Sums of squares for the gap of a qutrit chain with a matrix-product ground state

On an infinite chain with the states |0⟩, |1⟩, |2⟩, Ω has amplitudes ⋯A(s₁)A(s₂)⋯, where
A(0) = [[2,−2], [1,−2]]
A(1) = [[2,−2], [−2,2]]
A(2) = [[2,2], [1,1]]
In H = Σhᵢ, each h projects 2 adjacent sites on the kernel of their density matrix in Ω. Bound the bulk gap Δ.

All bounds are rounded outwards (lower ones down, upper ones up). The percentage width comes from the printed bounds, as does the percentage after “at least”, which is rounded down.

The entries of A(s₁)A(s₂) give the 2-site states that occur in Ω:
(1,1): 2|00⟩ + 8|01⟩ + 2|02⟩ + 2|10⟩ + 8|11⟩ + 2|12⟩ + 6|20⟩ + 6|22⟩
(1,2): −8|01⟩ + 2|02⟩ − 8|11⟩ + 2|12⟩ − 8|20⟩ + 6|22⟩
(2,1): 6|01⟩ − 2|10⟩ − 8|11⟩ − 2|12⟩ + 3|20⟩ + 3|22⟩
(2,2): 2|00⟩ − 6|01⟩ + 8|11⟩ − 2|12⟩ − 4|20⟩ + 3|22⟩
They span 4 of 9 dimensions. Products of length 2 span all 2×2 matrices and 3 sites have exactly 4 zero-energy states. So on any longer stretch those differ only by their end indices, and Ω is the infinite chain's only one. The range of h, split into the parts P that it does not mix, is the orthogonal complement, spanned by these vectors:
P₁: |21⟩
P₂: |00⟩ − |02⟩ − |10⟩ + |12⟩; 2|00⟩ − 3|01⟩ + |02⟩ + 2|10⟩ − |11⟩ − |12⟩ + 4|20⟩; 3|00⟩ − 3|02⟩ + 5|10⟩ − |11⟩ − |12⟩; 4|00⟩ + 3|01⟩ + 2|02⟩ − 4|20⟩ − 2|22⟩

The transfer map E(X) = ΣA(s)XA(s)ᵀ is [[12,−4,−4,12], [0,2,4,2], [0,4,2,2], [6,−5,−5,9]] on X₁₁,X₁₂,X₂₁,X₂₂. From (x + 2)(x − 4)(x − 5)(x − 18) = 0 its top eigenvalue is λ = 18, with left eigenvector L = [[4,−3], [−3,4]] and right R = [[32,3], [3,18]]. The next in modulus is 5, so the correlation length is 0.781.

One site has density matrix [[26,29,11], [29,176,14], [11,14,32]]/234. A single mode Σₓe^(ikx)(Oₓ − ⟨O⟩)Ω is orthogonal to Ω, so Δ is at most its energy f/S, where f and S are the Fourier sums over all x of ⟨O₀†HOₓ⟩ and of the connected Cₓ = ⟨O₀†Oₓ⟩. Cₓ and S come from unrounded values:
O | ⟨O⟩ | C₀, C₁, C₂ | f | k | S | Δ ≤
|0⟩⟨0| | 1/9 | 8/81, 0, 0 | 0.1334 − 0.04457 cos k | 0 | 8/81 | 0.900
|0⟩⟨1| | 29/234 | 0.737, −29/18252, 0.00617 | 0.931 + 0.0322 cos k | π | 0.754 | 1.20
|0⟩⟨2| | 11/234 | 0.135, 37/27378, 0.00126 | 0.2249 + 0.0007896 cos k | 0 | 0.1394 | 1.62
|1⟩⟨0| | 29/234 | 0.0958, −29/18252, 0.00617 | 0.08663 + 0.0008856 cos k | π | 0.1132 | 0.758
|1⟩⟨1| | 88/117 | 0.186, 0.103, 0.0379 | 0.0857 + 0.0409 cos k | 0 | 0.504 | 0.252
|1⟩⟨2| | 7/117 | 0.133, −49/13689, 0.00159 | 0.14706 + 0.0012833 cos k | π | 0.14581 | 1.000
|2⟩⟨0| | 11/234 | 0.109, 37/27378, 0.00126 | 0.1076 + 0.003618 cos k | π | 0.1088 | 0.956
|2⟩⟨1| | 7/117 | 0.749, −49/13689, 0.00159 | 0.920 + 0.000500 cos k | π | 0.761 | 1.21
|2⟩⟨2| | 16/117 | 0.118, 0.0497, 0.0172 | 0.0651 + 0.00692 cos k | 0 | 0.268 | 0.269
Optimizing a plane wave of one tensor B that replaces the A's on 1, 2, 3, 4, 5 sites (8, 24, 72, 216, 648 parameters, 2 s) gives Δ ≤ 0.1928, 0.1888, 0.1883, 0.1882, 0.1881 at k = 0.

Lower bounds. Let εₘ be the least nonzero level of m consecutive terms with open ends. Terms more than 1 apart commute, so their products are ≥ 0, and ‖h‖ ≤ 1. Squaring the block and adding its translates, as Knabe did, then gives Δ ≥ (mεₘ − 1)/(m − 1), which no length below makes positive. More flexibly, a semidefinite program makes Σᵢⱼhᵢhⱼ/(m − |i − j|) − γΣhᵢ/m + Y⊗1 − 1⊗Y ≥ 0 on the block, where Y acts on the excited states of m − 1 terms, within each class of strings that they connect. Over all translates Y cancels and only distant products are missing, so H² ≥ γH and Δ ≥ γ.
m | largest matrix | εₘ ≥ | unknowns in Y | γ | seconds
2 | 27 | 0.1134 | 11 | fails (≈ −0.12) | 0.02
3 | 81 | 0.1095 | 276 | 0.170 | 0.2
4 | 243 | 0.1153 | 3003 | 0.1850 | 9

What mattered at m = 3. Each version of that inequality is limited by a worst block state (uncertified), whose products at distance 0, 1, … add up to about the best γ, in units of its energy. With Y = 0 it has 13, 50, 37% of its energy on successive terms, whereas Y forces equal shares.
version | % of its energy in the leading parts of h | products by distance | γ
Y = 0 | P₂: 100, the rest: <1 | 1.000, −1.336, 0.003 | none
no products beyond distance 1 | P₂: 99, P₁: 1 | 1.000, −1.030 | none
full | P₂: 98, P₁: 2 | 1.000, −0.857, 0.027 | 0.170
The best trial state puts 2, 98% of its energy in P₁, P₂.

So 0.1850 ≤ Δ ≤ 0.1881, a width of 1.6% of the upper bound. The level ε₄ ≤ 0.1154, with 2, 16, 48, 34% of its energy on successive terms, lies at least 37% below Δ: the ends put it inside the bulk gap. A ring of 9 sites has gap 0.188 (uncertified).